Grand potential of free fermions on the checkerboard lattice with two types of bond at T = 1/2

The infinite checkerboard lattice has sites A and B in each cell (r₁,r₂). With a bare letter meaning cell 0, the bonds of type 1 are the translates of A–A(1,0), A–B(1,0), A–B(0,−1) and B–B(0,1); those of type 2 are the translates of A–B and A–B(1,−1). Spinless fermions hop with the one-particle matrix h, whose elements are −2 on type 1 and −1 on type 2, at zero chemical potential. With Boltzmann's constant 1, bound W = −T ln 2 − Ω, where Ω is the grand potential per site.

Bounds are rounded outwards (lower ones down, upper ones up), and the gaps between them come from the printed numbers.

Over h's eigenvalues ε, Ω = ⟨ε⟩/2 − T⟨ln 2cosh(ε/2T)⟩. So W is the mean of g(x) = (1/2) ln cosh(√x) over the spectrum of x = h². As a sum of T ln(1 + x/ν²) over Matsubara frequencies ν, g has derivatives of alternating sign. The largest absolute row sum of h is 10, so x ≤ 100.

Summing the squares in a row of hᵏ gives the diagonal of h²ᵏ.
h²: 4×2² + 2×1² = 18; h⁴: 18² + 2×8² + 14×4² + 4×2² + 2×1² = 694; h⁶: 2×76² + 2×74² + 48² + 2×47² + 2×40² + 4×24² + 4×22² + 4×20² + 6×16² + 10×8² + 2×5² + 6×4² + 2×2² = 40596.

For k = 0, 1, …, the moments mₖ = ⟨xᵏ⟩ begin 1, 18, 694, 40596, 2906662, 229128988, 19013541436, 1628350187496. The means of (100 − x)xᵏ begin 82, 1106, 28804, 1152938, 61537212, 3899357364.

A Gauss, Radau or Lobatto rule replaces the spectrum by a few weighted nodes with the same moments up to order K, fixing none, one or both ends of x's range as nodes. The others are the roots of a polynomial that is orthogonal under the weight which vanishes at those ends. The rule integrates a Hermite interpolant of g, whose remainder has one sign, so rules with a node at 0 give lower bounds and the others upper bounds.
K = 1: Lobatto gives (41/50) g(0) + (9/50) g(100), so W ≥ 0.837.
   Gauss gives g(18), so W ≤ 1.775.
K = 2: Radau gives (185/347) g(0) + (162/347) g(347/9), so W ≥ 1.287.
   Radau gives 0.94784 g(553/41) + (185/3547) g(100) ≈ 1.41232 + 0.24271, so W ≤ 1.656.
K = 3: Lobatto gives 0.3953 g(0) + 0.57422 g(26.043) + 0.03045 g(100) ≈ 0 + 1.2662 + 0.1417, so W ≥ 1.407.
   Gauss, from the roots of 185x² − 14052x + 124546, gives 0.86019 g(10.245) + 0.1398 g(65.71) ≈ 1.0792 + 0.5182, so W ≤ 1.598.
K = 4: Radau, from the roots of 62273x² − 6036573x + 92297053, gives 0.2910 g(0) + 0.63240 g(19.023) + 0.07662 g(77.91) ≈ 0 + 1.1600 + 0.3116, so W ≥ 1.471.
   Radau, from the roots of 94891x² − 5223641x + 37123251, gives 0.775697 g(8.3835) + 0.204996 g(46.665) + 0.0193070 g(100) ≈ 0.8553 + 0.6291 + 0.0898, so W ≤ 1.575.

Gaps are relative to the last row's midpoint, W ≈ 1.53, and some odd K are skipped.
K | W ≥ | W ≤ | gap/W
5 | 1.495 | 1.558 | 4.1%
6 | 1.510 | 1.549 | 2.5%
7 | 1.518 | 1.544 | 1.7%
8 | 1.524 | 1.541 | 1.1%
10 | 1.5298 | 1.5367 | 0.45%
12 | 1.5319 | 1.5350 | 0.20%
14 | 1.5327 | 1.5342 | 0.098%
16 | 1.53304 | 1.53371 | 0.044%
18 | 1.53320 | 1.53353 | 0.022%
20 | 1.53328 | 1.53344 | 0.010%
These rules and 20 exact moments took 0.2 s. The high-temperature series begins 9/2 − 347/12 + 6766/15 − 24706627/2520 ≈ −9378, with growing terms. At K = 8, knowing only x ≤ 200 gives W ≤ 1.543, and having no ceiling W ≤ 1.544, which multiply the gap by 1.1 and 1.2.

The derivatives of ½√x tanh(√x/2T) and of √x alternate too. At K = 20, the first gives the energy −1.8456 ≤ ⟨H − μN⟩ ≤ −1.8445 per site, hence for the entropy s = (⟨H − μN⟩ − Ω)/T, 0.0685 ≤ s ≤ 0.0711. The second gives −1.868 ≤ Ω ≤ −1.857 at T = 0.